Bazley's projection for a perturbed oscillator in five dimensions

(a) A particle in five dimensions has H = −∇² + V with V = V₀ + P, V₀ = r²/4 and P = 4r²/(r² + 4) (ħ²/2m = 1). E₀ is its lowest energy with angular momentum ℓ = 1. Bound E₀ from below using only matrix elements of 1/P.
(b) As in (a), with V₀ = 4r².

Bounds are rounded outwards (lower ones down, upper ones up). Gaps and percentages come from the rounded numbers as printed.

(a) Writing ψ = rYf(r), with Y a spherical harmonic, makes f a radial function in 7 dimensions, with ∇²f = f″ + 6f′/r and weight r⁶.

With V₀ alone the levels are eₙ = (1/2)(4n + 7), so E₀ ≥ 7/2. As P > 0, Cauchy–Schwarz gives P ≥ Σ|φᵢ⟩(M⁻¹)ᵢⱼ⟨φⱼ| over the first few eigenfunctions, with Mᵢⱼ = (φᵢ, φⱼ/P). This leaves all other levels unmoved. Here 1/P = 1/4 + 1/r². In units of ‖φ₀‖², integrals are averages over e^(−r²/2), with ⟨rⁿ⁺²⟩/⟨rⁿ⟩ = n + 7.

Start with φ₀ = e^(−r²/4):
  M₀₀ = ⟨1/r² + 1/4⟩ = 1/5 + 1/4 = 9/20
The lowest level moves to 7/2 + 20/9 = 103/18, but e₁ = 11/2 stays put and caps the bound.

Add φ₁ = (1 − r²/7)e^(−r²/4), of energy 11/2 and squared norm 2/7:
  M₀₁ = ⟨1/r² + 3/28 − r²/28⟩ = 1/5 + 3/28 − 1/4 = 2/35
  M₁₁ = ⟨1/r² − 1/28 − 5r²/98 + r⁴/196⟩ = 1/5 − 1/28 − 5/14 + 9/28 = 9/70
On this span the operator is diag(e) + M⁻¹diag(‖φ‖²) = [[1253/214, −32/107], [−112/107, 1681/214]]. Its characteristic equation 428E² − 5868E + 19551 = 0 has no root below 5.709, which is under e₂ = 15/2 and so bounds E₀.

Add φ₂ = (1 − 2r²/7 + r⁴/63)e^(−r²/4), of energy 15/2 and squared norm 8/63:
  M₀₂ = ⟨1/r² − 1/28 − r²/18 + r⁴/252⟩ = 1/5 − 1/28 − 7/18 + 1/4 = 8/315
  M₁₂ = ⟨1/r² − 5/28 − 89r²/1764 + r⁴/84 − r⁶/1764⟩ = 1/5 − 5/28 − 89/252 + 3/4 − 11/28 = 8/315
  M₂₂ = ⟨1/r² − 9/28 − 13r²/441 + 17r⁴/882 − 8r⁶/3969 + r⁸/15876⟩ = 1/5 − 9/28 − 13/63 + 17/14 − 88/63 + 143/252 = 2/35
On this span the operator is diag(e) + M⁻¹diag(‖φ‖²) = [[18417/3134, −416/1567, −128/1567], [−1456/1567, 25197/3134, −704/1567], [−1008/1567, −1584/1567, 31209/3134]]. Its characteristic equation 12536E³ − 299292E² + 2320106E − 5826597 = 0 has no root below 5.734, which is under e₃ = 19/2 and so bounds E₀.

Upper bound. Take f = (4 + r²)φ with φ = e^(−2r²/5), where the prefactor cancels the denominator of P. Averaging over the normalized φ², ⟨rⁿ⁺²⟩/⟨rⁿ⟩ = 5(n + 7)/8, so ⟨r²⟩ = 35/8, ⟨r⁴⟩ = 1575/64 and ⟨r⁶⟩ = 86625/512. Then
  norm = ⟨r⁴ + 8r² + 16⟩ = 1575/64 + 35 + 16 = 4839/64
  kinetic = ⟨16r⁶/25 + 48r⁴/25 + 36r²/25⟩ = 3465/32 + 189/4 + 63/10 = 25893/160
  potential = ⟨r⁶/4 + 6r⁴ + 20r²⟩ = 86625/2048 + 4725/32 + 175/2 = 568225/2048
and E₀ ≤ (25893/160 + 568225/2048)/(4839/64) < 5.810.

So 5.734 ≤ E₀ ≤ 5.810, a gap of 3.4% of the shift that P causes (2.26). Numerically (uncertified) E₀ ≈ 5.7572. On the same scale the lower bounds 3.500, 5.500, 5.709 and 5.734 miss it by 100%, 11%, 2.1% and 1.0%, and the upper by 2.3%.

(b) With V₀ alone the levels are eₙ = 2(4n + 7), so E₀ ≥ 14. Here 1/P = 1/4 + 1/r². In units of ‖φ₀‖², integrals are averages over e^(−2r²), with ⟨rⁿ⁺²⟩/⟨rⁿ⟩ = (n + 7)/4.

Start with φ₀ = e^(−r²):
  M₀₀ = ⟨1/r² + 1/4⟩ = 4/5 + 1/4 = 21/20
The lowest level moves to 14 + 20/21 = 314/21, which is under e₁ = 22 and so bounds E₀.

Add φ₁ = (1 − 4r²/7)e^(−r²), of energy 22 and squared norm 2/7:
  M₀₁ = ⟨1/r² − 9/28 − r²/7⟩ = 4/5 − 9/28 − 1/4 = 8/35
  M₁₁ = ⟨1/r² − 25/28 + 2r²/49 + 4r⁴/49⟩ = 4/5 − 25/28 + 1/14 + 9/28 = 3/10
On this span the operator is diag(e) + M⁻¹diag(‖φ‖²) = [[7798/515, −128/515], [−448/515, 11918/515]]. Its characteristic equation 515E² − 19716E + 180348 = 0 has no root below 15.114, which is under e₂ = 30 and so bounds E₀.

Upper bound. Take f = (4 + r²)φ with φ = e^(−29r²/24), where the prefactor cancels the denominator of P. Averaging over the normalized φ², ⟨rⁿ⁺²⟩/⟨rⁿ⟩ = 6(n + 7)/29, so ⟨r²⟩ = 42/29, ⟨r⁴⟩ = 2268/841 and ⟨r⁶⟩ = 149688/24389. Then
  norm = ⟨r⁴ + 8r² + 16⟩ = 2268/841 + 336/29 + 16 = 25468/841
  kinetic = ⟨841r⁶/144 + 667r⁴/18 + 529r²/9⟩ = 2079/58 + 2898/29 + 7406/87 = 38437/174
  potential = ⟨4r⁶ + 36r⁴ + 80r²⟩ = 598752/24389 + 81648/841 + 3360/29 = 5792304/24389
and E₀ ≤ (38437/174 + 5792304/24389)/(25468/841) < 15.1372.

So 15.1140 ≤ E₀ ≤ 15.1372, a gap of 2.1% of the shift that P causes (1.13). Numerically (uncertified) E₀ ≈ 15.12864. On the same scale the lower bounds 14.0000, 14.9523 and 15.1140 miss it by 100%, 16% and 1.3%, and the upper by 0.76%.